Bounds on the spread of a 5σ hole in HMgF

HMgF is linear, in the order H–Mg–F along z. It has Mg–H = 1.68 Å and Mg–F = 1.76 Å. Ĥ is the Coulomb Hamiltonian of 10 electrons (12 more are frozen) in 9 orbitals: 5σ² 6σ² 2π⁴ 7σ² of Hartree–Fock (RHF) in cc-pVDZ, and the span of their 4 most occupied MP2 natural virtuals. Its rounded integrals define a finite-basis problem, not the continuum one. Energies are in eV, with totals counted from E(RHF) = −299.679 Eh. The Fock levels are 5σ −39.49 (92% on F), 6σ −15.46 (96% on F), 2π −14.74 (98% on F), 7σ −11.22 (59% on H), 8σ 11.70 (64% on Mg), 3π 31.59 and 9σ 34.09. Percentages are uncertified weights of orbitals on atoms and, below, of vectors in excitations i → a of the RHF determinant (only the largest are listed).

ψ is the lowest of 1436 ¹A₁ states (in C₂v). An electron is suddenly removed from 5σ. Bound the probability F(t) that the ion is left less than t above ψ, from k Lanczos steps on the normalized hole state. Their diagonal and off-diagonal elements a_k and b_k are fixed by its first 2k energy moments (ψ comes from an untimed, verified diagonalization). Bounds are rounded outwards. Widths are taken from the printed bounds; other table entries, intermediate steps and diagnostics use unrounded values.

The 5σ spin orbital has occupation 0.9991, and its hole spreads over 2308 ²A₁ states with mean a₁ = 39.892, against Koopmans' 39.49. The variance, b₁² = 12.450², is 61% 5σ 2π → 3π and 26% 5σ 6σ → 9σ. By Cantelli, F(28) ≤ 12.450²/(12.450² + 11.892²) < 0.524 and F(64) ≥ 24.108²/(12.450² + 24.108²) ≈ 0.789.

With a₂ = 89.354 and b₂ = 18.144, the orthonormal polynomials at t = 46 are p₁ = 6.108/12.450 = 0.4906 and p₂ = (−43.354×0.4906 − 12.450)/18.144 = −1.8584. So a line at 46 can hold at most 1/(1 + 0.4906² + 1.8584²) ≈ 0.214. It does so when the Lanczos matrix is extended to 3×3 with the diagonal element 46 − 18.144×0.4906/(−1.8584) ≈ 50.8, which gives the rounded weights 0.7494 at 35.2, 0.2130 at 46 and 0.0376 at 98.8. By the Chebyshev–Markov–Stieltjes inequalities, its weight below t, without and with that line, encloses the true one: F(46) is in [0.749, 0.963]. No gap is needed.

The chain goes on with (a, b) = (129.7, 35.2), (113.4, 69.6), …, and 32 steps take 180 ms. The table bounds F(t), and its last row the most that any cell of a fine partition of the energy axis can hold:
t | k = 1 | k = 2 | k = 4 | k = 8 | k = 16 | k = 32
28 | [0, 0.524] | [0, 0.120] | [0, 0.010] | [0, 0.006] | [0, 0.001] | [0, 0.001]
34 | [0, 0.818] | [0, 0.557] | [0, 0.127] | [0, 0.068] | [0, 0.016] | [0, 0.006]
37 | [0, 0.950] | [0, 0.949] | [0.037, 0.940] | [0.083, 0.938] | [0.283, 0.934] | [0.602, 0.928]
40 | [0, 1] | [0.294, 0.960] | [0.800, 0.941] | [0.867, 0.939] | [0.903, 0.936] | [0.917, 0.932]
43 | [0.058, 1] | [0.605, 0.962] | [0.887, 0.942] | [0.912, 0.939] | [0.922, 0.937] | [0.925, 0.935]
46 | [0.193, 1] | [0.749, 0.963] | [0.910, 0.943] | [0.923, 0.940] | [0.927, 0.938] | [0.930, 0.937]
52 | [0.485, 1] | [0.855, 0.966] | [0.923, 0.944] | [0.930, 0.941] | [0.932, 0.940] | [0.934, 0.939]
64 | [0.789, 1] | [0.911, 0.974] | [0.930, 0.952] | [0.934, 0.946] | [0.936, 0.943] | [0.937, 0.941]
any one line | ≤ 1 | ≤ 0.96 | ≤ 0.94 | ≤ 0.94 | ≤ 0.94 | ≤ 0.93

Diagonalization (uncertified) finds the main lines 0.90 at 36.65 (89% 5σ hole), 0.022 at 38.31 (80% 2π 7σ → 3π), 0.027 at 87.59 (23% 5σ 2π → 3π) and 0.011 at 87.82 (19% 2π² 7σ → 3π²). The widest interval left, at t = 37, is 0.35 eV from the line at 36.65. By k = 32, at least 7% of the 5σ hole is provably outside its strongest line.

For each hole, the same bounds on F at a window's two ends bound the weight in it:
hole | occupation | a₁ | b₁ | k | heaviest Ritz line | window | weight in it
5σ | 0.999 | 39.89 | 12.45 | 32 | 0.920 at 36.67 | 35 to 39 | [0.898, 0.930]
6σ | 0.991 | 16.48 | 11.40 | 32 | 0.942 at 13.83 | 12 to 16 | [0.941, 0.943]
2π | 0.991 | 15.78 | 11.52 | 32 | 0.943 at 13.07 | 11 to 15 | [0.942, 0.944]
7σ | 0.988 | 11.56 | 3.96 | 32 | 0.949 at 10.70 | 9 to 13 | [0.948, 0.949]